Power iteration with two-sided bounds for atoms coupled to cavities on the complete bipartite graph of 2 + 4 sites

The bonds ⟨ij⟩ are 1–3, 1–4, 1–5, 1–6, 2–3, 2–4, 2–5, 2–6. N bosonic excitations hop by −Σ t(bᵢ†bⱼ + bⱼ†bᵢ). On sites 3, 4, 5 and 6 a two-level atom holds at most one, at energy δ, and elsewhere a cavity holds any number, at energy 0. Enclose the lowest eigenvalue E₀ for
  (a) N = 2; t = 2; δ = 1
  (b) N = 2; t = 1; δ = −6
  (c) N = 2; t = 1; δ = −3
  (d) N = 2; t = 1; δ = 1

Bounds are rounded outwards (lower ones down, upper ones up). Percentages come from the rounded numbers as printed.

(a) Use the symmetric wavefunction ψ of the N positions, labelled by the sites' occupations. A hop from a site with n bosons then carries a factor n. No off-diagonal element is positive, so by Perron–Frobenius some ground state is nonnegative and has every symmetry. Up to the site permutations (3 4 5 6), (1 2) and (3 4), the amplitudes (with their weights) are ψ₁ on 200000 (2), ψ₂ on 110000 (2), ψ₃ on 101000 (16), ψ₄ on 001100 (12). The weight w counts the configurations that share an amplitude, times N!/Π nᵢ!. H is symmetric for the squared norm Σ wψ², and ⟨H⟩ = Σ wψ(Hψ)/Σ wψ². On the amplitudes, H acts as
  (Hψ)₁ = −16ψ₃
  (Hψ)₂ = −16ψ₃
  (Hψ)₃ = −2ψ₁ − 2ψ₂ + ψ₃ − 6ψ₄
  (Hψ)₄ = −8ψ₃ + 2ψ₄

For any positive ψ, E₀ lies between the least and the greatest ratio Hψ/ψ (Collatz–Wielandt), taken entry by entry. A well-chosen constant minus H amplifies the ground state. Apply 4 − H repeatedly, removing common factors. Each row gives valid bounds, rounded outwards, with the first entry that sets each, and the best are kept:
ψ | Hψ | least ratio | greatest ratio
(1, 1, 1, 1) | (−16, −16, −9, −6) | −16.0000 (ψ₁) | −6.0000 (ψ₄)
(20, 20, 13, 10) | (−208, −208, −127, −84) | −10.4000 (ψ₁) | −8.4000 (ψ₄)
(288, 288, 179, 124) | (−2864, −2864, −1717, −1184) | −9.9445 (ψ₁) | −9.5483 (ψ₄)
The last ψ has ⟨H⟩ = −9978608/1028944 ≤ −9.6979.

Hence −9.9445 ≤ E₀ ≤ −9.6979, a gap of 2.5% of the trial energy's depth below the best unsymmetrized configuration (at 0). Numerically (uncertified) E₀ ≈ −9.7002, so the lower bound has over 99% of the slack.

(b) Now
  (Hψ)₁ = −8ψ₃
  (Hψ)₂ = −8ψ₃
  (Hψ)₃ = −ψ₁ − ψ₂ − 6ψ₃ − 3ψ₄
  (Hψ)₄ = −4ψ₃ − 12ψ₄

Apply −2 − H repeatedly:
ψ | Hψ | least ratio | greatest ratio
(1, 1, 1, 1) | (−8, −8, −11, −16) | −16.0000 (ψ₄) | −8.0000 (ψ₁)
(6, 6, 9, 14) | (−72, −72, −108, −204) | −14.5715 (ψ₄) | −12.0000 (ψ₁)
(30, 30, 45, 88) | (−360, −360, −594, −1236) | −14.0455 (ψ₄) | −12.0000 (ψ₁)
(75, 75, 126, 265) | (−1008, −1008, −1701, −3684) | −13.9019 (ψ₄) | −13.4400 (ψ₁)
The last ψ has ⟨H⟩ = −15446736/1119216 ≤ −13.8013.

Hence −13.9019 ≤ E₀ ≤ −13.8013, a gap of 5.6% of the trial energy's depth below the best unsymmetrized configuration (at −12). Numerically E₀ ≈ −13.8055, so the lower bound has 96% of the slack.

(c) Now
  (Hψ)₁ = −8ψ₃
  (Hψ)₂ = −8ψ₃
  (Hψ)₃ = −ψ₁ − ψ₂ − 3ψ₃ − 3ψ₄
  (Hψ)₄ = −4ψ₃ − 6ψ₄

Apply −1 − H repeatedly:
ψ | Hψ | least ratio | greatest ratio
(1, 1, 1, 1) | (−8, −8, −8, −10) | −10.0000 (ψ₄) | −8.0000 (ψ₁)
(7, 7, 7, 9) | (−56, −56, −62, −82) | −9.1112 (ψ₄) | −8.0000 (ψ₁)
(49, 49, 55, 73) | (−440, −440, −482, −658) | −9.0137 (ψ₄) | −8.7636 (ψ₃)
(391, 391, 427, 585) | (−3416, −3416, −3818, −5218) | −8.9415 (ψ₃) | −8.7365 (ψ₁)
The last ψ has ⟨H⟩ = −68057560/7635488 ≤ −8.9133.

Hence −8.9415 ≤ E₀ ≤ −8.9133, a gap of 0.97% of the trial energy's depth below the best unsymmetrized configuration (at −6). Numerically E₀ ≈ −8.9136, so the lower bound has 99% of the slack.

(d) Now
  (Hψ)₁ = −8ψ₃
  (Hψ)₂ = −8ψ₃
  (Hψ)₃ = −ψ₁ − ψ₂ + ψ₃ − 3ψ₄
  (Hψ)₄ = −4ψ₃ + 2ψ₄

Apply 2 − H repeatedly:
ψ | Hψ | least ratio | greatest ratio
(1, 1, 1, 1) | (−8, −8, −4, −2) | −8.0000 (ψ₁) | −2.0000 (ψ₄)
(5, 5, 3, 2) | (−24, −24, −13, −8) | −4.8000 (ψ₁) | −4.0000 (ψ₄)
(34, 34, 19, 12) | (−152, −152, −85, −52) | −4.4737 (ψ₃) | −4.3333 (ψ₄)
(220, 220, 123, 76) | (−984, −984, −545, −340) | −4.4737 (ψ₄) | −4.4308 (ψ₃)
The last ψ has ⟨H⟩ = −2248560/504976 ≤ −4.4528.

Hence −4.4737 ≤ E₀ ≤ −4.4528, a gap of 0.47% of the trial energy's depth below the best unsymmetrized configuration (at 0). Numerically E₀ ≈ −4.45285, so the lower bound has over 99% of the slack.